Weighted cluster bounds for the Hubbard model on a chain with triangles and four sites per cell at n = 5/4

Spin-½ electrons move on an infinite one-dimensional lattice with sites A, B, C and D in each cell. Each cell's bonds, with the far end's cell offset in brackets, are of five types:
  α: A–D
  β: B–C
  γ: B–D
  δ: C–D
  ζ: C–D(1)
Coordination numbers are 1 for A, 2 for B, 3 for C, and 4 for D.

  H = −Σ_bonds t T_ij + Σ_sites U d_i,

with T_ij = Σ_σ (c†_iσ c_jσ + h.c.), n_i = n_i↑ + n_i↓ and d_i = n_i↑ n_i↓. Here t = 1 and U = 16. There are n = 5/4 electrons per site, or 5 per cell, and e is the ground-state energy per site. How well do clusters of 2 to 7 sites, and stars, bound e from below?

Bounds are rounded outwards (lower ones down, upper ones up), and levels are rounded down unless marked “about”. Unless stated otherwise, gaps and percentages come from the printed numbers.

Single bonds. Sharing each site's terms equally among its bonds writes H − μ Σ n_i, with μ = 15, as a sum of two-site operators h.
  α, 1 per cell (1 = A, 2 = D): h = −T_12 + 16 d_1 + 4 d_2 − 15 n_1 − 3.75 n_2. With N = 0 to 4 electrons the lowest levels are 0, −9.375 − 0.125√2089 ≥ −15.0882, −19.2574, −18.125 − 0.125√73 ≥ −19.1931 and −17.5.
  β, 1 per cell (1 = B, 2 = C): h = −T_12 + 8 d_1 + (16/3) d_2 − 7.5 n_1 − 5 n_2. The levels are 0, −6.25 − 0.25√41 ≥ −7.8508, −13.0677, −145/12 − (1/12)√145 ≥ −13.0868 and −35/3.
  γ, 1 per cell (1 = B, 2 = D): h = −T_12 + 8 d_1 + 4 d_2 − 7.5 n_1 − 3.75 n_2. The levels are 0, −7.75, −11.8967, −10.875 − 0.125√65 ≥ −11.8828 and −10.5.
  δ, 1 per cell (1 = C, 2 = D): h = −T_12 + (16/3) d_1 + 4 d_2 − 5 n_1 − 3.75 n_2. The levels are 0, −4.375 − 0.125√89 ≥ −5.5543, −9.4975, −203/24 − (1/24)√577 ≥ −9.4593 and −49/6.
  ζ, 1 per cell (1 = C, 2 = D): the same h as δ.
A cell has ⟨Σ n_i⟩ = 5, so e ≥ [−19.2574 − 13.0868 − 11.8967 − 9.4975 − 9.4975 + 15 × 5]/4 ≥ 2.9410.

Stars. Give each site its own terms, with μ = 15, and half of each of its bonds. Its neighbours then enter through a single orbital 2, with hopping ½√(Σt²).
  A: Σt² = 1², so h = −0.5 T_12 + 16 d_1 − 15 n_1, with lowest level −15.3918 at N = 2.
  B: Σt² = 2 × 1², so h = −√0.5 T_12 + 16 d_1 − 15 n_1, with lowest level −15.6646 at N = 2.
  C: Σt² = 3 × 1², so h = −√0.75 T_12 + 16 d_1 − 15 n_1, with lowest level −15.8887 at N = 2.
  D: Σt² = 4 × 1², so h = −T_12 + 16 d_1 − 15 n_1, with lowest level −16.0841 at N = 2.
So e ≥ [−15.3918 − 15.6646 − 15.8887 − 16.0841 + 15 × 5]/4 = 2.9927.

Upper bounds come from trial states. Uncorrelated sites, filled at random so as to minimize just the on-site terms, have energy 4. A Hartree–Fock state (local spins up to 0.46, a net spin of 0.38 per site) gives e ≤ 3.4205. Matrix-product states of bond dimension 16, 40 and 100 give e ≤ 3.3552, 3.3537 and 3.3535. A gap is the distance from a lower bound to 3.3535, relative to the energy 4 − 3.3535 = 0.6465 gained over the uncorrelated sites.

Anderson's clusters. Averaging a ground state over the lattice's symmetries keeps its energy and gives equivalent terms equal means. So if a cluster operator h has the same total coefficient, for each type of term, as one cell of H − μ Σ n_i, then 4e − 5μ = ⟨h⟩, which is at least the lowest level λ of h over all sectors of particle number and Sᶻ. Each bound has its own best μ, and a cluster's means refer to a mixture of the lowest states of h with the right density. Several clusters (I, II, …) may share h, and then their λ add. In equal sharing, each of them counts once for every symmetric copy that it has per cell. The table gives the lower bound on e when each total is shared equally, and when the shares are optimized. Sites are named by position, so B1 is site B of cell 1.
row | sites | shape | bonds | largest sector | equal weights | optimized | gap | seconds
(a) | B0 C0 D0; C0 A1 D1 | triangle; path | 1β 1γ 1δ; 1α 1ζ | 9 | 3.1832 | 3.1972 | 24% | 0.1
(b) | A0 B0 C0 D0; B0 C0 D0 D1 | triangle, one dangling site; triangle, one dangling site | 1α 1β 1γ 1δ; 1β 1γ 1δ 1ζ | 36 | 3.1836 | 3.2263 | 20% | 0.3
(c) | C0 A1 B1 C1 D1 | triangle, two dangling sites | 1α 1β 1γ 1δ 1ζ | 100 | 3.3000 | 3.3039 | 7.7% | 0.2
(d) | A0 B0 C0 D0 A1 D1 | triangle, three dangling sites | 2α 1β 1γ 1δ 1ζ | 400 | 3.2974 | 3.3032 | 7.8% | 0.5
(e) | C0 A1 B1 C1 D1 D2 | triangle, three dangling sites | 1α 1β 1γ 1δ 2ζ | 400 | 3.2867 | 3.3273 | 4.1% | 0.5
(f) | B0 C0 D0 A1 B1 C1 D1 | two triangles, one dangling site | 1α 2β 2γ 2δ 1ζ | 1225 | 3.2929 | 3.3246 | 4.5% | 2
With equal weights (d), (e) and (f) each lose to some smaller cluster. Optimized, (c) with 5 sites beats every equal-weight row.

Number the sites as listed, from 1. Row (a) has bonds β 12, γ 13, δ 23 in I and α 23, ζ 13 in II. Its optimized weights, at μ = 14.22, round to
  h on I = −T_12 − T_13 − T_23 + 16 d_1 + 6.8 d_2 + 4.6 d_3 − 14.22 n_1 − 5.92 n_2 − 3.85 n_3.
  h on II = −T_23 − T_13 + 16 d_2 + 9.2 d_1 + 11.4 d_3 − 14.22 n_2 − 8.3 n_1 − 10.37 n_3.
With 0, 1, 2, … electrons the lowest levels are about 0.00, −14.46, −21.26, −24.917, −24.916, −23.10, −20.58 on I; 0.00, −14.47, −25.27, −33.395, −33.395, −31.87, −29.18 on II. The proved minima give e ≥ [−24.9174 − 33.3951 + 14.22 × 5]/4 ≥ 3.1968. A separate certificate, not shown, has less rounded coefficients, and its own minima over all particle numbers give 3.1972.

Row (b) has bonds α 14, β 23, γ 24, δ 34 in I and β 12, γ 13, δ 23, ζ 24 in II. Its optimized weights, at μ = 15.28, round to
  h on I = −T_14 − 0.17 T_23 − 0.2 T_24 − 0.24 T_34 + 16 d_1 + 2.94 d_2 + 0.82 d_3 + 8.21 d_4 − 15.28 n_1 − 2.69 n_2 − 0.61 n_3 − 7.43 n_4.
  h on II = −0.83 T_12 − 0.8 T_13 − 0.76 T_23 − T_24 + 13.06 d_1 + 15.18 d_2 + 3.07 d_3 + 4.72 d_4 − 12.59 n_1 − 14.67 n_2 − 2.94 n_3 − 4.91 n_4.
The levels are about 0.00, −15.41, −23.08, −25.79, −26.512, −26.551, −26.23, −25.83, −24.05 on I; 0.00, −15.13, −27.71, −32.88, −36.24, −36.944, −36.946, −35.86, −34.19 on II. The proved minima give e ≥ [−26.5506 − 36.9458 + 15.28 × 5]/4 = 3.2259. A separate certificate with less rounded coefficients gives 3.2263.

Row (c) has bonds α 25, β 34, γ 35, δ 45, ζ 15. Its optimized weights, at μ = 15.3, round to
  h = −T_25 − T_34 − T_35 − T_45 − T_15 + 16 d_2 + 16 d_3 + 9.69 d_1 + 6.31 d_4 + 16 d_5 − 15.3 n_2 − 15.3 n_3 − 9.54 n_1 − 5.76 n_4 − 15.3 n_5.
The levels are about 0.00, −16.92, −32.50, −46.71, −56.25, −62.26, −63.283, −63.287, −62.46, −60.83, −58.40. The proved minimum gives e ≥ [−63.2866 + 15.3 × 5]/4 ≥ 3.3033. A separate certificate with less rounded coefficients gives 3.3039.

Row (e) has bonds α 25, β 34, γ 35, δ 45, ζ 15 46. In its certificate, at μ = 15.22, h is the sum over rows of the coefficient times the average of the operators.
operators | equal share | mean at equal shares (uncertified) | optimized coefficient, rounded
T_ij on ζ bonds, total −1:
  T_15 | 1/2 | 0.58 | −0.64
  T_46 | 1/2 | 0.60 | −0.36
d_i on C, total 16:
  d_1 | 1/2 | 0.29 | 5.1
  d_4 | 1/2 | 0.33 | 10.9
d_i on D, total 16:
  d_5 | 1/2 | 0.35 | 14.67
  d_6 | 1/2 | 0.09 | 1.33
n_i on C, total −15.22:
  n_1 | 1/2 | 1.29 | −4.94
  n_4 | 1/2 | 1.32 | −10.28
n_i on D, total −15.22:
  n_5 | 1/2 | 1.32 | −13.9
  n_6 | 1/2 | 1.09 | −1.32
The terms that leave no choice add −T_25 − T_34 − T_35 − T_45 + 16 d_2 + 16 d_3 − 15.22 n_2 − 15.22 n_3.
The levels are about 0.00, −16.36, −31.82, −45.40, −55.39, −60.37, −61.83, −62.790, −62.791, −62.66, −61.85, −60.11, −57.76. The proved minimum gives e ≥ [−62.7906 + 15.22 × 5]/4 ≥ 3.3273. Equal weights let ⟨d_5⟩ exceed ⟨d_6⟩ by 0.26, and the optimum brings both to about 0.34.

Reweighting (e) gains 0.0406, or 61% of its gap at equal weights. By the unrounded bounds of separate runs, reweighting only d_i gives 36% of that gain, only n_i gives 30% and only T_ij gives under 1%. Reweighting all but d_i gives 33%, all but n_i gives 39% and all but T_ij gives 94%.

The gap 0.0262 of (e) splits among the terms of H by the difference of their uncertified means:
term | coefficient per site | mean in the bound | in the best trial state | part of the gap
T_ij on α bonds | −0.25 | 0.62253 | 0.61998 | 0.0006
T_ij on β bonds | −0.25 | 0.55259 | 0.53420 | 0.0046
T_ij on γ bonds | −0.25 | 0.59624 | 0.62639 | −0.0075
T_ij on δ bonds | −0.25 | 0.62070 | 0.61582 | 0.0012
T_ij on ζ bonds | −0.25 | 0.60225 | 0.45151 | 0.0377
d_i on A | 4 | 0.12884 | 0.11550 | −0.0534
d_i on B | 4 | 0.24920 | 0.26310 | 0.0556
d_i on C | 4 | 0.30325 | 0.29732 | −0.0237
d_i on D | 4 | 0.33769 | 0.34044 | 0.0110
These approximate parts add up to 0.0261.

Result: 3.3273 ≤ e ≤ 3.3535, a gap of 4.1%. The lower bound comes from row (e), as worked above. The best mean-field energy found, 3.4205, is too high by 0.0670 to 0.0932.